Entropy of a four-state model with exclusions on the square lattice

Each site of the infinite square lattice is in one of the states a, b, c, d. Nearest neighbours may not form the pairs bd or cd, in either order. All allowed configurations have weight 1. Bound κ = lim Z^(1/N), where Z sums these weights on a rectangle of N sites with free boundaries. The entropy per site is ln κ.

Bounds are rounded outwards (lower ones down, upper ones up). Gaps and percentages come from the printed numbers.

Let λₙ and μₙ be the growth factors of Z per row on an open strip and on a cylinder, with rows of n sites. Building Z column by column instead uses a matrix S that is symmetric, because the weights are mirror symmetric. Rayleigh's principle for S, with half of a strip as trial vector, gives κ^(n−m) ≥ λₙ/λₘ for odd m < n, and tr Sⁿ gives κⁿ ≤ μₙ for even n (Calkin–Wilf).

Each growth factor is the top eigenvalue of a transfer matrix T. Rows equivalent under spatial symmetry or exchanging b with c form one class, as do those joined by a slash, which continue alike. Entry (i, j) sums the weights of all rows of class j that can follow one of class i. Rows that are forbidden, or that nothing can follow, are left out.

Strip of 1, on a, b, d: T = [1 2 1; 1 2 0; 1 0 1] has the characteristic factor x³ − 4x² + 2x + 2, so λ₁ ≈ 3.1701.
Strip of 2, on aa, ab, ad, bb/bc, dd: T = [1 4 2 4 1; 1 4 1 4 0; 1 2 2 0 1; 1 4 0 4 0; 1 0 2 0 1] has the characteristic factor x³ − 8x² − 12x − 4, so λ₂ ≈ 9.3319. Closing it changes nothing, so μ₂ = λ₂.
Strip of 3, on aaa, aab, aad, aba, abb/abc, ada, add, bab/bac, bad, bbb/bbc/bcb, dad, ddd: T = [1 4 2 2 8 1 2 4 4 8 1 1; 1 4 1 2 8 1 1 4 2 8 0 0; 1 2 2 2 4 1 2 0 2 0 1 1; 1 4 2 2 8 0 0 4 4 8 1 0; 1 4 1 2 8 0 0 4 2 8 0 0; 1 4 2 0 0 1 2 4 4 0 1 1; 1 2 2 0 0 1 2 0 2 0 1 1; 1 4 0 2 8 1 0 4 0 8 0 0; 1 2 1 2 4 1 1 0 2 0 0 0; 1 4 0 2 8 0 0 4 0 8 0 0; 1 0 2 2 0 1 2 0 0 0 1 1; 1 0 2 0 0 1 2 0 0 0 1 1] maps (41, 39, 16, 40, 38, 17, 8, 37, 15, 36, 7, 4) to (1153, 1088, 457, 1116, 1063, 481, 225, 1034, 422, 1017, 197, 117), so 1088/39 ≤ λ₃ ≤ 117/4. Numerically, λ₃ ≈ 28.045.
Cylinder of 3, on aaa, aab, aad, abb/abc, add, bbb/bbc, ddd: T = [1 6 3 12 3 8 1; 1 6 2 12 1 8 0; 1 4 3 4 3 0 1; 1 6 1 12 0 8 0; 1 2 3 0 3 0 1; 1 6 0 12 0 8 0; 1 0 3 0 3 0 1] maps (29, 28, 11, 28, 5, 27, 3) to (800, 776, 304, 760, 136, 749, 80), so 80/3 ≤ μ₃ ≤ 749/27. Numerically, μ₃ ≈ 27.463.
Cylinder of 4, on aaaa, aaab, aaad, aabb/aabc, aadd, abab/abac, abad, abbb/abbc/abcb, adad, addd, bbbb/bbbc/bbcc/bcbc, dddd: T = [1 8 4 16 4 8 8 32 2 4 16 1; 1 8 3 16 2 8 6 32 1 1 16 0; 1 6 4 8 4 4 6 8 2 4 0 1; 1 8 2 16 1 8 4 32 0 0 16 0; 1 4 4 4 4 0 4 0 2 4 0 1; 1 8 2 16 0 8 4 32 1 0 16 0; 1 6 3 8 2 4 6 8 1 1 0 0; 1 8 1 16 0 8 2 32 0 0 16 0; 1 4 4 0 4 4 4 0 2 4 0 1; 1 2 4 0 4 0 2 0 2 4 0 1; 1 8 0 16 0 8 0 32 0 0 16 0; 1 0 4 0 4 0 0 0 2 4 0 1] maps (153, 150, 57, 147, 24, 147, 55, 145, 24, 12, 142, 7) to (12660, 12378, 4734, 12151, 1988, 12151, 4562, 11960, 1988, 990, 11793, 580), so 11960/145 ≤ μ₄ ≤ 4734/57. Numerically, μ₄ ≈ 82.658.

Each eigenvalue lies between a Rayleigh quotient and the largest ratio (Tv)ᵢ/vᵢ of a positive vector (Collatz–Wielandt), and what follows uses those enclosures unrounded, or the exact values. The table takes the best m, and gives the least gap so far in ln κ over the entropy, Δ ≈ 1.10 per site. The time at n = 5 includes finding μ₅.
n | m | κ ≥ | κ ≤ | gap/Δ | time
2 | 1 | 2.9437 | 3.0549 | 3.4% | <0.01 s
3 | 1 | 2.9743 | – | 2.4% | <0.01 s
4 | 3 | 3.0128 | 3.0153 | 0.075% | <0.01 s
5 | 3 | 3.0136 | – | 0.051% | 0.01 s
6 | 5 | 3.014775 | 3.014860 | 0.0026% | 0.05 s
7 | 5 | 3.014806 | – | 0.0016% | 0.05 s
8 | 7 | 3.0148493 | 3.0148525 | 9.6×10⁻⁵% | 1 s
9 | 7 | 3.0148504 | – | 6.3×10⁻⁵% | 1 s

In ln κ, the row n = 4 lies 0.062% of Δ below the best lower bound and 0.013% above the best upper one, whereas the naive λ₄^(1/4) = 3.032 lies 0.52% above the upper.

Altogether 3.0148504 ≤ κ ≤ 3.0148525, so 1.10355021 ≤ ln κ ≤ 1.10355091. Averaging each interaction independently, like Pauling, gives κ ≈ 4 × (3/4)² = 2.2500, whose logarithm lies 27% of Δ below the lower bound.